Lowest level of a decomino with free and hard walls

· · · A ·
B C D E ·
F G H I J

In the union of these 10 unit squares, a particle has the energy ∫|∇ψ|² + ∮αψ², so that ∂ψ/∂n + αψ = 0 on the boundary. Here α = ∞ (hard, ψ = 0) along the right of AE and the right of J; and α = 0 (free, or Neumann) on every other wall. Bound the lowest eigenvalue λ, in the continuum. How does λ respond to a change of one wall?

Bounds are rounded outwards (lower ones down, upper ones up). Gaps come from the printed bounds.

Along a straight run of squares, the energy per unit probability is at least the lowest level of an interval with the same length and end coefficients.

direction | runs | length | α at the ends | level ≥
along x | A | 1 | 0, ∞ | 2.4674
along x | BCDE | 4 | 0, ∞ | 0.1542
along x | FGHIJ | 5 | 0, ∞ | 0.0986
along y | AEI | 3 | 0, 0 | 0
along y | BF, CG, DH | 2 | 0, 0 | 0
along y | J | 1 | 0, 0 | 0

No square's two runs are cheaper than F's, so slicing gives λ ≥ 0.0986.

From above, try a piecewise bilinear ψ with these corner values:

 ·  ·  ·  1  0  ·
13 12  9  3  0  ·
13 12  9  5  0  0
13 12  9  5  2  0

Summed over A to J, ∫|∇ψ|² = (34 + 6 + 54 + 160 + 106 + 6 + 54 + 96 + 106 + 16)/6 = 319/3 and ∫ψ² = (52 + 5628 + 3996 + 1600 + 196 + 5628 + 3996 + 1812 + 376 + 16)/36 = 5825/9. So λ ≤ 957/5825 ≤ 0.1643.

Hersch's method gives each shared edge its own number p, and adds p∫ψ² over that edge to the energy on one side and −p∫ψ² on the other, which changes nothing in total. Each square then separates into intervals with these Robin coefficients at their ends (α at walls), and λ is at least the lowest square's level. The table gives each interval's two coefficients and its ground state, with rounded constants and coordinates measured within the square, and adds up the exact levels, each rounded down.

square | x ends: ground state | y ends: ground state | level ≥
A | (0, ∞): cos(πx/2) | (−1.38, 0): cosh(1.52(1−y)) | 2.4674 − 2.3073 = 0.1601
B | (0, 0.16): cos(0.390x) | (−0.01, 0): cosh(0.100(1−y)) | 0.1518 − 0.0101 = 0.1417
C | (−0.16, 0.37): cos(0.375x + 0.40) | (0, 0): 1 | 0.1408
D | (−0.37, 1.02): sin(0.473(1−x) + 0.43) | (−0.08, 0): cosh(0.287(1−y)) | 0.2234 − 0.0822 = 0.1412
E | (−1.02, ∞): sinh(0.245(1−x)) | (−0.46, 1.38): sin(0.466(1−y) + 0.33) | −0.0603 + 0.2175 = 0.1572
F | (0, 0.14): cos(0.366x) | (0, 0.01): cos(0.0998y) | 0.1337 + 0.0099 = 0.1436
G | (−0.14, 0.34): cos(0.378x + 0.35) | (0, 0): 1 | 0.1427
H | (−0.34, 0.63): sin(0.263(1−x) + 0.40) | (0, 0.08): cos(0.279y) | 0.0690 + 0.0779 = 0.1469
I | (−0.63, 0.95): sinh(0.502(1−x) + 0.59) | (0, 0.46): cos(0.630y) | −0.2521 + 0.3973 = 0.1452
J | (−0.95, ∞): sin(0.385(1−x)) | (0, 0): 1 | 0.1485

Hence λ ≥ 0.1408, set by C. Subdividing tightens this. Each row below uses the optimal p on its grid for the lower bound, and Rayleigh–Ritz with piecewise biquadratic functions for the upper one. Graded parts grow as 1:3:5:… from both ends.

parts per side | numbers p | functions | lower | upper | gap/upper | time
1 | 12 | 49 | 0.1430 | 0.1553 | 7.9% | 8 ms
2 equal | 64 | 179 | 0.1468 | 0.1538 | 4.6% | 20 ms
4 graded | 288 | 679 | 0.1496 | 0.1526 | 2.0% | 30 ms
8 graded | 1216 | 2639 | 0.1509 | 0.1522 | 0.85% | 0.1 s
16 graded | 4992 | 10399 | 0.15150 | 0.15195 | 0.30% | 0.4 s

With a single wall changed, the same two methods give these enclosures of λ, for seven of the eight walls.

wall | α | lower | upper
right of AE | ∞ → 0 | 0.05742 | 0.05747
right of J | ∞ → 0 | 0.1401 | 0.1421
top of A | 0 → ∞ | 0.1527 | 0.1535
top of BCD | 0 → ∞ | 0.7325 | 0.7347
left of BF | 0 → ∞ | 0.5876 | 0.5908
left of A | 0 → ∞ | 0.1649 | 0.1675
bottom of FGHIJ | 0 → ∞ | 0.7878 | 0.7881